Order of two Bloch levels at Γ in an orthorhombic lattice with space group P2₁2₁2

A particle in the infinite continuum has H = −∇² + V, with

V = −0.1 C₁ + 0.1 C₂ − 0.2 C₃ + 0.1 C₄
C₁ = cos z
C₂ = cos x cos y
C₃ = cos y sin z
C₄ = sin x sin 2y

The coordinates are the phases bᵢ·r of the cell's reciprocal basis, so ∇² = ∂x² + 0.75∂y² + 1.25∂z², with energies in units of ħ²b₁²/2m. Reciprocal vectors G = (h, j, l) have integer entries, and |G|² = h² + 0.75j² + 1.25l².

At Bloch vector k = (0, 0, 0), sector A is even under (x, y, z) → (−x, −y, z), and odd under (−x + π, y + π, −z). Sector B is odd under (−x, −y, z) and (−x + π, y + π, −z). Bound their lowest levels, E_A and E_B, and Δ = E_B − E_A.

Bounds and percentage ranges are rounded outwards (lower limits down, upper ones up). Percentages, and bounds on Δ for this V, come from the printed numbers.

Term by term V ≥ −(0.1×1 + 0.1×1 + 0.2×1 + 0.1×1) = −0.5, and subdividing the cell proves V ≥ v = −0.327.

Sector A has symmetrized waves of kinetic energy 0.75, 1, 1.25, …, of which twelve are needed.

function | kinetic energy t | mean square
f₁ = cos y | 0.75 | 1/2
f₂ = cos x | 1 | 1/2
f₃ = sin z | 1.25 | 1/2
f₄ = sin x sin y | 1.75 | 1/4
f₅ = cos y cos z | 2 | 1/4
f₆ = cos x cos y sin z | 3 | 1/8
f₇ = cos x cos 2y | 4 | 1/4
f₈ = cos 2y sin z | 4.25 | 1/4
f₉ = sin 2z | 5 | 1/2
f₁₀ = sin x sin 2y sin z | 5.25 | 1/8
f₁₁ = cos y cos 2z | 5.75 | 1/4
f₁₂ = sin x sin 3y | 7.75 | 1/4

C₁f₁ = f₅
C₂f₁ = (1/2) f₂ + (1/2) f₇
C₃f₁ = (1/2) f₃ + (1/2) f₈
C₄f₁ = (1/2) f₄ + (1/2) f₁₂
Vf₁ = 0.05 f₂ − 0.1 f₃ + 0.05 f₄ − 0.1 f₅ + 0.05 f₇ − 0.1 f₈ + 0.05 f₁₂
C₁f₃ = (1/2) f₉
C₂f₃ = f₆
C₃f₃ = (1/2) f₁ − (1/2) f₁₁
C₄f₃ = f₁₀
Vf₃ = −0.1 f₁ + 0.1 f₆ − 0.05 f₉ + 0.1 f₁₀ + 0.1 f₁₁

So f₁ has energy θ = 0.75, and squared couplings (after normalization) w₂ = 0.05² = 0.0025, w₃ = 0.1² = 0.01, w₄ = 0.05²/2 = 0.00125, w₅ = 0.1²/2 = 0.005, w₇ = 0.05²/2 = 0.00125, w₈ = 0.1²/2 = 0.005 and w₁₂ = 0.05²/2 = 0.00125. Orthogonal to f₁ and f₃, H ≥ t + v ≥ 1 − 0.327 = 0.673. So E = 0.642 is a lower bound if the Schur complement of H − E on f₁ and f₃ is nonnegative. Each other function lowers that by at most the product of its couplings over t + v − E, which leaves 1/2 × [[a, b], [b, c]], with
a = 0.108 − 0.0025/0.031 − 0.00125/0.781 − 0.005/1.031 − 0.00125/3.031 − 0.005/3.281 − 0.00125/6.781 ≥ 0.0187
c = 0.608 − 0.0025/2.031 − 0.0025/4.031 − 0.0025/4.281 − 0.005/4.781 ≥ 0.6045
b = −0.1
As a > 0 and ac ≥ b², E_A ≥ 0.642. From above, f₁ + u f₃ has energy (0.75 − 0.2 u + 1.25 u²)/(1 + u²), and u = 0.19 gives E_A ≤ 0.731.

Sector B starts at t = 0.75, 1.75, 2, …, of which eleven are needed.

function | t | mean square
g₁ = sin y | 0.75 | 1/2
g₂ = sin x cos y | 1.75 | 1/4
g₃ = sin y cos z | 2 | 1/4
g₄ = sin x cos y cos z | 3 | 1/8
g₅ = cos x sin 2y | 4 | 1/4
g₆ = sin 2y sin z | 4.25 | 1/4
g₇ = cos x sin 2y cos z | 5.25 | 1/8
g₈ = sin y cos 2z | 5.75 | 1/4
g₉ = sin x cos 3y | 7.75 | 1/4
g₁₀ = sin 2y sin 2z | 8 | 1/4
g₁₁ = sin x cos 3y cos z | 9 | 1/8

C₁g₁ = g₃
C₂g₁ = (1/2) g₅
C₃g₁ = (1/2) g₆
C₄g₁ = (1/2) g₂ − (1/2) g₉
Vg₁ = 0.05 g₂ − 0.1 g₃ + 0.05 g₅ − 0.1 g₆ − 0.05 g₉
C₁g₃ = (1/2) g₁ + (1/2) g₈
C₂g₃ = (1/2) g₇
C₃g₃ = (1/4) g₁₀
C₄g₃ = (1/2) g₄ − (1/2) g₁₁
Vg₃ = −0.05 g₁ + 0.05 g₄ + 0.05 g₇ − 0.05 g₈ − 0.05 g₁₀ − 0.05 g₁₁

Here θ = 0.75, and w₂ = 0.05²/2 = 0.00125, w₃ = 0.1²/2 = 0.005, w₅ = 0.05²/2 = 0.00125, w₆ = 0.1²/2 = 0.005 and w₉ = 0.05²/2 = 0.00125. Keeping g₁ and g₃, with E = 0.7419 below 1.75 − 0.327:
a = 0.0081 − 0.00125/0.6811 − 0.00125/2.9311 − 0.005/3.1811 − 0.00125/6.6811 ≥ 0.00407
c = 0.62905 − 0.000625/1.9311 − 0.000625/4.1811 − 0.00125/4.6811 − 0.00125/6.9311 − 0.000625/7.9311 ≥ 0.62805
b = −0.05
As a > 0 and ac ≥ b², E_B ≥ 0.7419. From above, g₁ + u g₃ has energy (0.75 − 0.1 u + u²)/(1 + 0.5 u²), and u = 0.08 gives E_B ≤ 0.7461.

So far 0.0109 ≤ Δ ≤ 0.1041, which already puts A lower. Now let P project on a sector's n functions of least kinetic energy, listed above or not. Ritz's upper bound ignores the rest. Schur's lower bound keeps the couplings to them, but lowers V to −0.327 among them. Aronszajn's lowers W = V + 0.327 ≥ 0 to WP(PWP)⁻¹PW, and also bounds the second level, which Temple's inequality needs.

sector | n | Ritz (upper) | Schur | Aronszajn | Temple | (upper − best lower)/splitting | time
A | 1 | 0.75 | 0.63 | 0.64 | no bound | 394% | 5 ms
A | 3 | 0.7221 | 0.7129 | 0.7132 | 0.6706 | 32% | 5 ms
A | 8 | 0.7169 | 0.7146 | 0.7146 | 0.6899 | 8.2% | 6 ms
A | 19 | 0.71501 | 0.71482 | 0.71482 | 0.71061 | 0.68% | 7 ms
A | 42 | 0.71482940 | 0.71482917 | 0.71482918 | 0.71482019 | 0.00079% | 10 ms
B | 1 | 0.7500 | 0.7406 | 0.7408 | 0.7297 | 33% | 5 ms
B | 3 | 0.7448 | 0.7425 | 0.7425 | 0.7369 | 8.2% | 5 ms
B | 8 | 0.7444 | 0.7426 | 0.7426 | 0.7379 | 6.4% | 5 ms
B | 20 | 0.74295 | 0.74275 | 0.74275 | 0.74165 | 0.72% | 7 ms
B | 45 | 0.74276154 | 0.74276143 | 0.74276143 | 0.74276014 | 0.00039% | 11 ms

Hence 0.02793203 ≤ Δ ≤ 0.02793236, and A is lower. Among all the levels at this k (uncertified), E_A is band 2 and E_B is band 3.

First-order perturbation theory gives Δ = 0, missing the splitting. Second order gives 0.75 − 0.0025/0.25 − 0.01/0.5 − 0.00125/1 − 0.005/1.25 − 0.00125/3.25 − 0.005/3.5 − 0.00125/7 ≈ 0.71275824 for A, which is provably too low, by about 7.4% of |Δ|. For B it gives 0.75 − 0.00125/1 − 0.005/1.25 − 0.00125/3.25 − 0.005/3.5 − 0.00125/7 ≈ 0.74275824, which is provably too low, by 0.011% to 0.012% of |Δ|.

With λV in place of V, the two unrounded second-order sums predict Δ ≈ 0.03 λ².

λ | predicted | certified Δ
−1 | 0.0300 | [0.0279, 0.0280]
0.25 | 0.00188 | [0.00186, 0.00187]
0.5 | 0.00750 | [0.00735, 0.00736]
1 | 0.0300 | [0.0279, 0.0280]
2 | 0.120 | [0.0955, 0.0956]
4 | 0.480 | [0.271, 0.272]